A donor with three different masses

The masses along x, y and z are 1, 2.5 and 4. In effective atomic units H = ½p_x² + 0.2p_y² + 0.125p_z² − 1/r. Enclose E, the second level with odd parity under x → −x, even parity under y → −y and odd parity under z → −z, in the 3D continuum.

Bounds are rounded outwards (lower ones down, upper ones up). Gaps and percentages come from the printed numbers.

Lowering every inverse mass to 0.25 leaves a Coulomb level with n = 4, so E ≥ −1/(2·0.25·4²) ≥ −0.12500.

To prove E ≥ ε, show that H − ε has at most one negative eigenvalue. For a share t of the kinetic energy, write H − ε = [t(p² + λ²)/2 − 1/r] + W. The bracket is diagonal in the Sturmians, which are Coulomb functions with the common exponent λ and ⟨1/r⟩ = 1. Its entries are tλn − 1, with n = radial nodes + ℓ + 1, so only the first few are negative. W is a sum of squares ‖Xψ‖². Projecting each Xψ on a few Sturmians can only lower it, and leaves a finite matrix (Bazley–Fox).

Take t = 0.25, λ = 0.76 and ε = −0.07221, so that W = 0.375p_x² + 0.075p_y² + 0.00001. Drop the last term, which is positive. Let c₁ to c₈ be ψ's coefficients on (nℓ, abs(m)) = (3d, 1), (4d, 1), (5d, 1), (5g, 3), (5g, 1), (6d, 1), (6g, 3), (6g, 1). The bracket is nonnegative on all others, and on these it gives
  −0.43c₁² − 0.24c₂² − 0.05c₃² − 0.05c₄² − 0.05c₅² + 0.14c₆² + 0.14c₇² + 0.14c₈².
Projected on n ≤ 5, the term in p_x² adds
  0.3610(c₁ + (17√6/114)c₂ − 0.1149c₃ − (25√2/76)c₄ + 0.5275c₅ − (2√14/133)c₆ − (5√5/76)c₇ + 0.1668c₈)²
  + 0.3825(c₂ + (9√14/119)c₃ + (√3/102)c₄ − (√21/238)c₅ − (4√21/119)c₆ − (5√30/68)c₇ + 0.4567c₈)²
  + 0.2587(c₃ + (√42/108)c₄ − (√6/36)c₅ + (√6/4)c₆ + (√105/54)c₇ − (√15/18)c₈)²
  + 0.1583(c₄ + (√10/10)c₇)²
  + 0.1583(c₅ + (√10/10)c₈)²
  + 0.1425(c₆)²
  + 0.1425(c₇)²
  + 0.1425(c₈)².
The term in p_y² adds
  0.02375(c₁ + (2√6/15)c₂ − (√21/21)c₃ + √2 c₄ + (√14/7)c₅ − (√14/35)c₆ + (√5/5)c₇ + (√35/35)c₈)²
  + 0.02280(c₂ − (√21/14)c₆ + (√30/4)c₇ + (√210/28)c₈)².
The sum has the diagonal −0.0453, 0.216, 0.245, 0.235, 0.217, 0.392, 0.425, 0.407. Eliminating c₈ down to c₁ gives the pivots 0.407, 0.412, 0.378, 0.199, 0.194, 0.183, 0.0044, −1.62. With only one negative pivot, E ≥ −0.07221.

Now every square is projected on n ≤ N + 1 and ℓ ≤ max ℓ + 1. The upper bound is Rayleigh–Ritz's on n ≤ N, with its own λ, and both are checked in interval arithmetic.
N | max ℓ | functions | λ | t | lower | upper | gap/binding | seconds, given λ
4 | 3 | 2 | 0.75 | 0.25 | −0.0704 | −0.0524 | 0.29 | 0.04
5 | 4 | 5 | 0.75 | 0.23 | −0.0679 | −0.0551 | 0.21 | 0.04
7 | 6 | 14 | 0.75 | 0.22 | −0.06318 | −0.0607 | 0.040 | 0.05
9 | 8 | 30 | 0.75 | 0.22 | −0.06235 | −0.06197 | 0.0061 | 0.05
12 | 11 | 70 | 0.75 | 0.22 | −0.062196 | −0.062168 | 4.5e-4 | 0.06
16 | 12 | 154 | 1 | 0.12 | −0.06218203 | −0.0621798 | 3.6e-5 | 0.1
22 | 14 | 336 | 1 | 0.12 | −0.062181269 | −0.062181119 | 2.4e-6 | 0.3
30 | 17 | 672 | 1.2 | 0.086 | −0.062181206 | −0.062181191 | 2.4e-7 | 1
The binding energy obeys 0.062181191 ≤ −E ≤ 0.062181206, and relative gaps use its lower end. The earlier lower bounds fall short of the best upper one by 101% (heaviest mass) and 16% (the worked projection).

At N = 16 and ε = −0.06218203, W = 0.44p_x² + 0.14p_y² + 0.065p_z² + 0.00218203. Without the term in p_x², the bound is −0.158; without p_y², the bound is −0.073; without p_z², the bound is −0.082.

Keeping only the lowest angular momenta, at N = 16 and the same λ, with t searched afresh:
max ℓ | its weight in ψ at N = 30 (uncertified) | lower | upper
2 | 0.8685 | −0.076 | −0.0527
4 | 0.1116 | −0.0651 | −0.0601
6 | 0.0173 | −0.06260 | −0.06181
8 | 0.0023 | −0.062227 | −0.062128
10 | 2.8e-4 | −0.0621864 | −0.0621743

The best Ritz function's moments (uncertified) are ⟨1/r⟩ ≈ 0.124, ⟨x²⟩ ≈ 64.4, ⟨y²⟩ ≈ 14.8, ⟨z²⟩ ≈ 43.7, ⟨p_x²⟩ ≈ 0.0612, ⟨p_y²⟩ ≈ 0.0394 and ⟨p_z²⟩ ≈ 0.189.

Other levels, bounded the same way:
sector | level | lower | upper | level − E ≥ | ≤
even in x, even in y, even in z | 1 | −1.02811 | −1.02799 | −0.96593 | −0.96580
even in x, even in y, odd in z | 1 | −0.326636 | −0.326631 | −0.264455 | −0.264449
even in x, odd in y, even in z | 1 | −0.275270 | −0.275267 | −0.213089 | −0.213085
odd in x, even in y, odd in z | 1 | −0.105645 | −0.105643 | −0.043464 | −0.043461

Varying the mass along z:
mass along z | binding at least | at most
1.2 | 0.038441 | 0.038442
2.8 | 0.054162 | 0.054164
4 | 0.062181 | 0.062182
5.6 | 0.070521 | 0.070524